Bounds on the strength of the ¹Ag → ¹B₃u line of BeH₂

BeH₂ is linear, in the order H–Be–H along z. It has Be–H = 1.33 Å. Ĥ is the Coulomb Hamiltonian of 4 electrons in all 12 6-31G orbitals outside a frozen core of 2 electrons, where Hartree–Fock (RHF) fills 2σg² 1σu². Its rounded integrals define a finite-basis problem, not the continuum one. Energies are in mEh, with totals counted from E(RHF) = −15.759 Eh. The Fock levels are 2σg −486 (57% on H), 1σu −447 (51% on H), 1πu 89 (100% on Be), 3σg 204, 2σu 290, 4σg 438, 2πu 471, 3σu 586, 5σg 1215 and 4σu 1467. Percentages are uncertified weights of orbitals on sets of like atoms and, below, of vectors in excitations i → a of the RHF determinant (only the largest are listed).

ψ₀ is the lowest of 332 ¹Ag states and ψ₁ the lowest of 208 ¹B₃u states (in D₂h), ω above it. In the full point group, either may be one component of a degenerate level. Bound T = |⟨ψ₁|Σx|ψ₀⟩|, with the sum over electrons, in bohr, and this component's oscillator strength f = ⅔ωT² (ω in Eh), given sharp floors under the next level of each symmetry. The trial pairs φ₀, φ₁ start from the determinant with RHF's occupations and its best combination of single excitations (rank 0/1), and are improved by the Ritz method in their Krylov spaces. Bounds are rounded outwards. Widths are taken from the printed bounds; other table entries, intermediate steps and diagnostics use unrounded values.

As an exception, the bounds on f come from the printed ones on T and ω. The sines s₀ and s₁ and the margin e are rounded up, and the percentage after “at least” down.

ψ₁ is 91% 2σg → 1πu. The second levels, rounded down and proved by untimed Cholesky factorizations, are β = 364 for ¹Ag (61% 2σg → 3σg) and 580 for ¹B₃u (48% 2σg → 2πu). Filling the highest eigenvalues of x in these orbitals, 2.59 and 1.05, with 4 electrons gives ‖Σx‖ ≤ 7.3.

A trial state with mean energy E and spread σ is within an angle tan θ ≤ σ/(β − E) of its target; call the resulting sines s₀ and s₁. Let t = |⟨φ₁|Σx|φ₀⟩|, and let Δ_j = √(‖Σx φ_j‖² − t²) be the size of whatever else the operator makes of φ_j. Splitting each ψ along and across its φ, Cauchy–Schwarz puts T within e = s₁Δ₀ + s₀Δ₁ + s₀s₁‖Σx‖ of t cos θ₀ cos θ₁.

At Krylov 4, tan θ₀ ≤ 28.14/(364 + 39.44) and tan θ₁ ≤ 44.66/(580 − 290.21), so s₀ = 0.0696 and s₁ = 0.153. There t = 1.459, Δ₀ = 0.182 (35% 2σg → 2πu and 11% 1σu² → 1πu 3σg) and Δ₁ = 2.10 (44% 2σg → 3σg and 35% 2σg² → 1πu²). So e = 0.153×0.182 + 0.0696×2.10 + 0.0696×0.153×7.3 ≈ 0.252, and T lies between 0.9859×1.459 − e and 1.459 + e, in [1.18, 1.72]. Temple's corrections σ²/(β − E) are 1.96 and 6.88, which put ω in [322.7, 331.7] about E₁ − E₀ = 329.65.
trial pair | dimensions | ms | t | Δ₀ | Δ₁ | s₀ | s₁ | T | ω | f
rank 0/1 | 1/2 | 0.3 | 1.516 | 0.0813 | 2.32 | 0.576 | 0.750 | [0, 6.1] | [58, 532] | [0, 14]
Krylov 2 | 2/2 | 0.8 | 1.486 | 0.120 | 2.23 | 0.253 | 0.479 | [0, 3.0] | [258, 367] | [0, 2.3]
Krylov 4 | 4/4 | 1 | 1.459 | 0.182 | 2.10 | 0.0696 | 0.153 | [1.18, 1.72] | [322.7, 331.7] | [0.29, 0.66]
Krylov 6 | 6/6 | 2 | 1.455 | 0.204 | 2.07 | 0.0305 | 0.0372 | [1.37, 1.54] | [328.68, 329.46] | [0.41, 0.53]
Krylov 8 | 8/8 | 3 | 1.457 | 0.223 | 2.06 | 0.0112 | 0.0120 | [1.430, 1.484] | [329.079, 329.172] | [0.448, 0.484]
Krylov 12 | 12/12 | 4 | 1.459 | 0.232 | 2.05 | 0.000753 | 0.00203 | [1.4571, 1.4612] | [329.116, 329.119] | [0.4658, 0.4685]
Krylov 16 | 16/16 | 5 | 1.460 | 0.232 | 2.05 | 4.38×10⁻⁵ | 0.000179 | [1.45936, 1.45964] | [329.117, 329.118] | [0.46728, 0.46747]

At Krylov 16, 68% of e comes from the lower state's angle alone; the upper state is 291 below its β, and the lower one 404. T's interval, of first order in the errors, is 0.019% of its middle wide, while ω's, of second order, is 0.00030%. This space has no diffuse or outer correlating orbitals, so the real line can lie far from the model's. The starting pair gives f = 0.539, at least 15% too high.

Varying Be–H, with new orbitals, Krylov 16 gives:
Be–H | upper state | s₀ | s₁ | T | ω
1.20 Å | 92% 2σg → 1πu | 4.90×10⁻⁵ | 0.000185 | [1.44451, 1.44478] | [342.203, 342.204]
1.33 Å | 91% 2σg → 1πu | 4.38×10⁻⁵ | 0.000179 | [1.45936, 1.45964] | [329.117, 329.118]
1.60 Å | 88% 2σg → 1πu | 0.000124 | 0.000310 | [1.48799, 1.48872] | [299.005, 299.006]
1.80 Å | 85% 2σg → 1πu | 0.000256 | 0.000533 | [1.5031, 1.5047] | [276.930, 276.931]
2.10 Å | 79% 2σg → 1πu | 0.00201 | 0.00200 | [1.516, 1.527] | [248.229, 248.231]

So T rises at each step from 1.20 Å to 2.10 Å. The energy ω falls at each step from 1.20 Å to 2.10 Å.